Glauber dynamics of the Ising ferromagnet in a field on the honeycomb lattice with a site on every edge

Every site of the honeycomb lattice with a site on every edge (each corner site has 3 neighbours; each edge site has 2 neighbours) has a spin + or −. A configuration's weight has a factor 2 per bond with equal spins and 2 per +. At rate 1 each site is redrawn given the rest. Bound the generator's least nonzero decay rate Δ, for all large periodic systems whose sides are multiples of 6 cells.

All bounds and ranges are rounded outwards (lower limits down, upper ones up). The percentage width comes from the printed bounds.

Dobrushin's bound. A one-site difference between two coupled copies heals at rate 1. It spreads to a neighbour no faster than its influence, the total variation by which it changes that neighbour's law. So Δ ≥ 1 − Σ influence. Throughout, outside neighbours are treated as independent, even if shared or adjacent, which only adds cases. A site's law, as one neighbour (the partner) changes, with one row for each value of its odds:
other neighbours | odds +:− without the partner | P(+) if the partner is +, − | influence
corner site:
++ | 8:1 | 16/17, 4/5 | 12/85
+− | 2:1 | 4/5, 1/2 | 3/10
−− | 1:2 | 1/2, 1/5 | 3/10
edge site:
+ | 4:1 | 8/9, 2/3 | 2/9
− | 1:1 | 2/3, 1/3 | 1/3
Here weighting corner and edge sites 9:7 multiplies each term by the neighbour's weight over the site's, and 1 − max((7/3)·1/3, (18/7)·0.3) gives Δ ≥ 2/9.

Pairs. Minus the generator is a sum H of projectors hₓ = 1 − (conditional average over site x), which commute unless adjacent, so H² ≥ H + Σ{h,h′} over bonds. Also {h,h′} ≥ −c(th + h′/t) for any t > 0, with c the two sites' maximal correlation given the rest. The largest distinct values:
their odds without each other | joint weights | c²
8:1, 4:1 | [[32,4], [2,1]] | 24²/(36·3·34·5) = 8/255
8:1, 1:1 | [[16,8], [1,2]] | 24²/(24·3·17·10) = 4/85
2:1, 4:1 | [[8,1], [2,1]] | 6²/(9·3·10·2) = 1/15
2:1, 1:1 | [[4,2], [1,2]] | 6²/(6·3·5·4) = 1/10
So c ≤ 0.3163. Then weighting corner and edge sites 11:9 multiplies each term by the neighbour's weight over the site's, and 1 − max((27/11)·0.3163, (22/9)·0.3163) gives Δ ≥ 0.223.

The coefficient of h may depend on the other sites, which h leaves alone. An exact check shows {h,h′} + ah + a′h′ ≥ 0 with these a, listed by the site's odds without its partner, for partner +, −:
corner site: 8:1 → 0.23, 0.04; 2:1 → 0.32, 0.18; 1:2 → 0.32, 0.23
edge site: 4:1 → 0.34, 0.19; 1:1 → 0.48, 0.34
Over its bonds, a site's a add up to 3·0.23 = 0.69 amid +++ (corner); 0.04 + 2·0.32 = 0.68 amid ++− (corner); 2·0.18 + 0.32 = 0.68 amid +−− (corner); 3·0.23 = 0.69 amid −−− (corner); 2·0.34 = 0.68 amid ++ (edge); 0.19 + 0.48 = 0.67 amid +− (edge); 2·0.34 = 0.68 amid −− (edge). The largest possible sum is 0.69, so Δ ≥ 0.31.

Clusters. A semidefinite program shares the products in H² among the bonds and the connected sets of k sites, so that each set's Σb{h,h′} + Σah is ≥ 0 for every boundary. Then Δ ≥ 1 − Σa, summed over the sets that contain a site.
k | shapes | boundary cases | Δ ≥ (each a constant) | Δ ≥ (each a depends on the neighbours) | unknowns in the latter | seconds
2 | 1 | 6 | 0.225 | 0.332 | 10 | 0.02
3 | 2 | 18 | 0.275 | 0.384 | 33 | 0.04
4 | 2 | 22 | 0.296 | 0.416 | 48 | 0.2
5 | 3 | 37 | 0.328 | 0.432 | 80 | 1
Without the positive products of non-neighbours, k = 5 gives 0.348.

Upper bound. Δ ≤ ⟨H²⟩/⟨H⟩ for any test function. Take Σεₓuₓ, with u = 1, −1 on +, − and ε of one sign, of size 4:3 on corner and edge sites. With dₓ = hₓuₓ, the ratio is 1 + 2Σ_bonds Re(ε*ε′)⟨dd′⟩/Σ_sites |ε|²⟨d²⟩. Each average lies between its extremes over all boundary conditions of a surrounding patch:
patch | ⟨d²⟩ corner | ⟨d²⟩ edge | ⟨dd′⟩ | Δ ≤
5 sites (0.01 s) | 0.397 to 0.631 | 0.493 to 0.741 | −0.185 to −0.092 | 0.671
10 sites (0.01 s) | 0.421 to 0.516 | 0.523 to 0.587 | −0.134 to −0.101 | 0.551
14 sites (0.02 s) | 0.431 to 0.466 | 0.527 to 0.564 | −0.12 to −0.103 | 0.508
20 sites (0.4 s) | 0.433 to 0.452 | 0.53 to 0.543 | −0.112 to −0.104 | 0.486
Per cell, the last is 1 + (−144·0.104)/(32·0.452 + 27·0.543). So 0.432 ≤ Δ ≤ 0.486, a width of 11% of the upper bound.